Weighted Anderson clusters for the spin-(1, 3/2) Heisenberg chain with three-site exchange

Each cell n ∈ ℤ has spins aₙ and bₙ of lengths 1 and 3/2 (ħ = 1), and

H = Σₙ [aₙ·bₙ + bₙ·aₙ₊₁ − 0.25 ({aₙ·bₙ, bₙ·aₙ₊₁} + {bₙ·aₙ₊₁, aₙ₊₁·bₙ₊₁})],

where braces are an anticommutator. Bound the ground-state energy per cell, e, by sharing each coupling among its copies in a finite cluster, equally and then optimally.

Gaps come from the printed, rounded bounds.

If the translates of K add up to H, then e is at least K's lowest level. All bounds are verified and rounded outwards. On the consecutive sites a₁, b₁, a₂, b₂ (written a₁…b₂), equal shares give

K = (1/2) (a₁·b₁ + a₂·b₂) + b₁·a₂ − (1/4) ({a₁·b₁, b₁·a₂} + {b₁·a₂, a₂·b₂}).

The lowest sectors of K begin at −4.602 for total spin 0 (3 multiplets), −7.944 for 1 (7), −6.496 for 2 (8) and −3.215 for 3 (6). So e ≥ −7.944.

The lowest multiplet has ⟨a₁·b₁⟩ = −2.28 and ⟨a₂·b₂⟩ = −1.77. To first order, moving part of a positive coupling to a copy with a higher mean raises the level. Optimizing and rounding gives

K = −0.75 a₁·b₁ + 1.75 a₂·b₂ + b₁·a₂ − 0.25 {a₁·b₁, b₁·a₂} − 0.25 {b₁·a₂, a₂·b₂}.

The lowest sectors of K begin at −4.602 for total spin 0, −7.5604 for 1, −7.366 for 2 and −7.147 for 3. So e ≥ −7.561. This cluster's −7.554 in the table below uses the shares before rounding.

Matrix-product states of bond dimension χ give e ≤ −7.054 (χ = 2), −7.160 (χ = 4) and −7.180 (χ = 8 to 48). For 7 of the 10 clusters tried, picked by their results, the table has the lower bound with equal shares, that level's total spin, and the bound with optimized shares. A gap is the distance to −7.180 as a fraction of |e| ≈ 7.180.

cluster | spins | states | equal shares | total spin | gap | optimized | gap | time
a₁…b₂ | 4 | 144 | −7.944 | 1 | 11% | −7.554 | 5.2% | 0.05 s
b₁…b₃ | 5 | 576 | −7.449 | 5/2 | 3.7% | −7.365 | 2.6% | 0.08 s
a₁…b₃ | 6 | 1728 | −7.578 | 3/2 | 5.5% | −7.349 | 2.4% | 0.2 s
a₁…a₄ | 7 | 5184 | −7.703 | ½ | 7.3% | −7.342 | 2.3% | 0.9 s
b₁…b₄ | 7 | 6912 | −7.317 | 3 | 1.9% | −7.284 | 1.4% | 0.5 s
a₁…b₄ | 8 | 20736 | −7.452 | 2 | 3.8% | −7.277 | 1.4% | 3 s
b₁…a₅ | 8 | 20736 | −7.452 | 2 | 3.8% | −7.277 | 1.4% | 3 s

So −7.277 ≤ e ≤ −7.180. The lower bound comes from the row b₁…a₅, whose shares are listed below. On a₁…b₃ optimizing gains 0.229. With the rest kept equal, reweighting aₙ·bₙ and bₙ·aₙ₊₁ alone recovers 99.8% of the unrounded gain; {aₙ·bₙ, bₙ·aₙ₊₁} and {bₙ·aₙ₊₁, aₙ₊₁·bₙ₊₁} alone, 27% (separate gains need not add up).

On b₁…a₅, the rounded shares below, listed from left to right, prove e ≥ −7.277. At the optimum, some state of the lowest level gives all copies of a term one mean. The means are uncertified.

term | copies' means at equal shares | new shares | common mean at the optimum | trial state
aₙ·bₙ | −2.05, −1.95, −1.95 | 0.2, 0.53, 0.27 | −1.940 | −1.920
bₙ·aₙ₊₁ | −1.83, −1.87, −1.86, −2.34 | 0.32, 0.54, 0.32, −0.18 | −1.934 | −1.920
{aₙ·bₙ, bₙ·aₙ₊₁} | 7.29, 6.96, 8.66 | −0.09, −0.1, −0.06 | 7.141 | 7.022
{bₙ·aₙ₊₁, aₙ₊₁·bₙ₊₁} | 6.45, 6.28, 6.30 | −0.07, −0.12, −0.06 | 6.468 | 6.342

Periodic rings have the uncertified energies per cell −7.2719 for 3 cells (inside [−7.277, −7.180]) and −7.2105 for 4 (inside).

With coupling J on {aₙ·bₙ, bₙ·aₙ₊₁} and {bₙ·aₙ₊₁, aₙ₊₁·bₙ₊₁}, the cluster a₁…b₂ has these rounded best shares. The upper bounds use χ ≤ 16.

J | equal-share bound | shares of aₙ·bₙ | e ≥ | e ≤
−0.125 | −6.027 | −0.4, 1.4 | −5.767 | −5.513
−0.375 | −9.867 | −1.25, 2.25 | −9.351 | −8.853
−0.5 | −11.792 | −1.7, 2.7 | −11.175 | −10.527
−0.75 | −15.646 | −2.5, 3.5 | −14.754 | −13.879